Casimir bounds for a Heisenberg magnet on a graph of ten sites and 18 bonds

Site i has spin sᵢ and spin vector Sᵢ (ħ = 1). Enclose the lowest eigenvalue E₀ of
  (a) H = S₁·S₂ + S₁·S₃ + S₁·S₄ + S₂·S₃ + S₂·S₄ + S₃·S₄ + 2S₄·S₅ + 2S₄·S₆ + 2S₄·S₇ + 2S₅·S₆ + 2S₅·S₇ + 2S₅·S₈ + 2S₆·S₇ + 2S₆·S₉ + 2S₇·S₁₀ + 2S₈·S₉ + 2S₈·S₁₀ + 2S₉·S₁₀, with spin 1/2 on sites 1, 2, 3, 4, 8, 9 and 10; 1 on sites 5, 6 and 7
  (b) H = 3S₁·S₂ + 3S₁·S₃ + 4S₁·S₄ + 3S₂·S₃ + 4S₂·S₄ + 4S₃·S₄ + 2S₄·S₅ + 2S₄·S₆ + 2S₄·S₇ + 4S₅·S₆ + 4S₅·S₇ + 2S₅·S₈ + 4S₆·S₇ + 2S₆·S₉ + 2S₇·S₁₀ + 2S₈·S₉ + 2S₈·S₁₀ + 2S₉·S₁₀, with all spins 1/2

Bounds are rounded outwards (lower ones down, upper ones up). Percentages come from the rounded numbers as printed.

(a) Giving each term its own lowest eigenvalue, E₀ ≥ −33. Larger blocks can do better, and the addition of angular momenta solves some of them.

If the spins of two groups of sites add up to p ≥ q, the scalar product of their spin vectors is at least −q(p + 1). Allowing stars (a site with some of its neighbours), write H as the sum of the left sides in
  (1/2)S₁·(S₂ + S₃) ≥ −(1/2)·(1/2)·2 = −1/2
  (1/2)S₂·(S₁ + S₃) ≥ −1/2
  (1/2)S₃·(S₁ + S₂) ≥ −1/2
  S₄·(S₁ + S₂ + S₃ + S₅ + S₆ + S₇) ≥ −(1/2)·(11/2) = −11/4
  S₅·(S₄ + S₆ + S₇ + S₈) ≥ −1·4 = −4
  S₆·(S₄ + S₅ + S₇ + S₉) ≥ −4
  S₇·(S₄ + S₅ + S₆ + S₁₀) ≥ −4
  S₈·(S₅ + S₉ + S₁₀) ≥ −(1/2)·3 = −3/2
  S₉·(S₆ + S₈ + S₁₀) ≥ −3/2
  S₁₀·(S₇ + S₈ + S₉) ≥ −3/2
The shared terms add up: 1/2 + 1/2 = 1 for S₁·S₂, S₁·S₃, S₂·S₃; 1 + 1 = 2 for S₄·S₅, S₄·S₆, S₄·S₇, S₅·S₆, S₅·S₇, S₅·S₈, S₆·S₇, S₆·S₉, S₇·S₁₀, S₈·S₉, S₈·S₁₀, S₉·S₁₀. So E₀ ≥ −83/4 = −20.75.

Over all pairs of a group with total spin S, Σ Sᵢ·Sⱼ = [S(S+1) − Σ sᵢ(sᵢ+1)]/2. Allowing fully connected groups, write H as the sum of the left sides in
  S₅·S₈ ≥ −(1/2)·2 = −1
  S₆·S₉ ≥ −1
  S₇·S₁₀ ≥ −1
  S₈·(S₅ + S₉ + S₁₀) ≥ −3/2
  S₉·(S₆ + S₈ + S₁₀) ≥ −3/2
  S₁₀·(S₇ + S₈ + S₉) ≥ −3/2
  S₁·S₂ + S₁·S₃ + S₁·S₄ + S₂·S₃ + S₂·S₄ + S₃·S₄ ≥ (0 − 4·(3/4))/2 = −3/2
  2[S₄·S₅ + S₄·S₆ + S₄·S₇ + S₅·S₆ + S₅·S₇ + S₆·S₇] ≥ 2(3/4 − 3/4 − 3·2)/2 = −6
Here 1 + 1 = 2 for S₅·S₈, S₆·S₉, S₇·S₁₀, S₈·S₉, S₈·S₁₀, S₉·S₁₀. So E₀ ≥ −15. Allowing bipartite blocks (two groups with every bond between them) gains nothing.

For an upper bound, take the state with
  S₅ and S₄ + S₈ (spin 1) coupled to spin 0, with scalar product −2
  S₆ + S₁₀ (spin 3/2) and S₇ + S₉ (spin 3/2) coupled to spin 0, with scalar product −15/4
  the singlet S₁·S₂ = −3/4
  S₃ᶻ = 1/2
In a group of sites at its largest spin p, Sᵢ acts as sᵢ/p times the group's spin, and an inner bond gives sᵢsⱼ. A bond between separate factors of the state gives ⟨Sᵢᶻ⟩⟨Sⱼᶻ⟩. This gives ⟨H⟩ = −3/4 + 2·(−1) + 2·(−1) + 2·(−5/3) + 2·(−5/6) + 2·(−5/6) + 2·(−5/12) = −49/4 = −12.25.

Hence −15 ≤ E₀ ≤ −12.25, a gap of 22% of the trial energy's depth below the spectrum's mean (at 0). Numerically (uncertified) E₀ ≈ −12.8945, so the lower bound has 77% of the slack.

(b) Term by term, E₀ ≥ −153/4.

Allowing stars, write H as the sum of the left sides in
  (3/2)S₁·(S₂ + S₃ + S₄) ≥ −(3/2)·(1/2)·(5/2) = −15/8
  (3/2)S₂·(S₁ + S₃ + S₄) ≥ −15/8
  (3/2)S₃·(S₁ + S₂ + S₄) ≥ −15/8
  (1/2)S₄·(S₁ + S₂ + S₃) ≥ −(1/2)·(1/2)·(5/2) = −5/8
  2S₄·(S₁ + S₂ + S₃ + S₅ + S₆ + S₇) ≥ −2·(1/2)·4 = −4
  2S₅·(S₆ + S₇ + S₈) ≥ −2·(1/2)·(5/2) = −5/2
  2S₆·(S₅ + S₇ + S₉) ≥ −5/2
  S₇·(S₅ + S₆) ≥ −1
  S₇·(S₅ + S₆ + S₁₀) ≥ −(1/2)·(5/2) = −5/4
  S₈·(S₉ + S₁₀) ≥ −1
  S₉·(S₈ + S₁₀) ≥ −1
  S₁₀·(S₇ + S₈ + S₉) ≥ −5/4
Here 3/2 + 3/2 = 3 for S₁·S₂, S₁·S₃, S₂·S₃; 3/2 + 1/2 + 2 = 4 for S₁·S₄, S₂·S₄, S₃·S₄; 2 + 2 = 4 for S₅·S₆; 2 + 1 + 1 = 4 for S₅·S₇, S₆·S₇; 1 + 1 = 2 for S₇·S₁₀, S₈·S₉, S₈·S₁₀, S₉·S₁₀. So E₀ ≥ −83/4 = −20.75.

Allowing fully connected groups, write H as the sum of the left sides in
  S₅·(S₆ + S₇ + S₈) ≥ −5/4
  S₆·(S₅ + S₇ + S₉) ≥ −5/4
  S₇·(S₅ + S₆ + S₁₀) ≥ −5/4
  S₈·(S₅ + S₉ + S₁₀) ≥ −5/4
  S₉·(S₆ + S₈ + S₁₀) ≥ −5/4
  S₁₀·(S₇ + S₈ + S₉) ≥ −5/4
  2[S₁·S₂ + S₁·S₃ + S₁·S₄ + S₂·S₃ + S₂·S₄ + S₃·S₄] ≥ 2(0 − 4·(3/4))/2 = −3
  S₁·S₂ + S₁·S₄ + S₂·S₄ ≥ (3/4 − 3·(3/4))/2 = −3/4
  S₁·S₃ + S₁·S₄ + S₃·S₄ ≥ −3/4
  S₂·S₃ + S₂·S₄ + S₃·S₄ ≥ −3/4
  2[S₄·S₅ + S₄·S₆ + S₄·S₇ + S₅·S₆ + S₅·S₇ + S₆·S₇] ≥ −3
Here 1 + 1 + 2 = 4 for S₅·S₆, S₅·S₇, S₆·S₇; 1 + 1 = 2 for S₅·S₈, S₆·S₉, S₇·S₁₀, S₈·S₉, S₈·S₁₀, S₉·S₁₀; 2 + 1 = 3 for S₁·S₂, S₁·S₃, S₂·S₃; 2 + 1 + 1 = 4 for S₁·S₄, S₂·S₄, S₃·S₄. So E₀ ≥ −63/4 = −15.75. Allowing bipartite blocks gains nothing.

For an upper bound, take a + b + c + d, where a = (1,2)(3,4)(5,6)(7,10)(8,9), b = (1,2)(3,4)(5,8)(6,9)(7,10), c = (1,2)(3,4)(5,7)(6,9)(8,10), d = (1,2)(3,4)(5,8)(6,7)(9,10) are products of singlets (↑↓ − ↓↑)/√2. Between two of them, Sᵢ·Sⱼ is −3/4 or 3/4 times the overlap if their bonds link i to j in an odd or even number of steps, and otherwise 0. So
  ⟨a|H|a⟩ = (3/4)(−3 − 4 − 4 − 2 − 2) = −45/4
  ⟨a|b⟩ = 1/2, ⟨a|H|b⟩ = (3/8)(−3 − 4 − 4 − 2 − 2 − 2 − 2) = −57/8
  ⟨a|c⟩ = 1/4, ⟨a|H|c⟩ = (3/16)(−3 − 4 − 4 − 4 − 2 + 4 − 2 − 2 − 2 − 2 + 2) = −57/16
  ⟨a|d⟩ = 1/4, ⟨a|H|d⟩ = (3/16)(−3 − 4 − 4 + 4 − 2 − 4 − 2 − 2 − 2 + 2 − 2) = −57/16
  ⟨b|H|b⟩ = (3/4)(−3 − 4 − 2 − 2 − 2) = −39/4
  ⟨b|c⟩ = 1/2, ⟨b|H|c⟩ = (3/8)(−3 − 4 − 4 − 2 − 2 − 2 − 2) = −57/8
  ⟨b|d⟩ = 1/2, ⟨b|H|d⟩ = (3/8)(−3 − 4 − 2 − 4 − 2 − 2 − 2) = −57/8
  ⟨c|H|c⟩ = (3/4)(−3 − 4 − 4 − 2 − 2) = −45/4
  ⟨c|d⟩ = 1/4, ⟨c|H|d⟩ = (3/16)(−3 − 4 + 4 − 4 − 2 − 4 − 2 − 2 + 2 − 2 − 2) = −57/16
  ⟨d|H|d⟩ = (3/4)(−3 − 4 − 2 − 4 − 2) = −45/4
and ⟨H⟩ = [−45/4 + 2·(−57/8) + 2·(−57/16) + 2·(−57/16) − 39/4 + 2·(−57/8) + 2·(−57/8) − 45/4 + 2·(−57/16) − 45/4]/[1 + 2·(1/2) + 2·(1/4) + 2·(1/4) + 1 + 2·(1/2) + 2·(1/2) + 1 + 2·(1/4) + 1] = −861/68 ≤ −12.6617.

Hence −15.75 ≤ E₀ ≤ −12.6617, a gap of 24% of the trial energy's depth below the spectrum's mean (at 0). Numerically E₀ ≈ −12.8056, so the lower bound has 95% of the slack.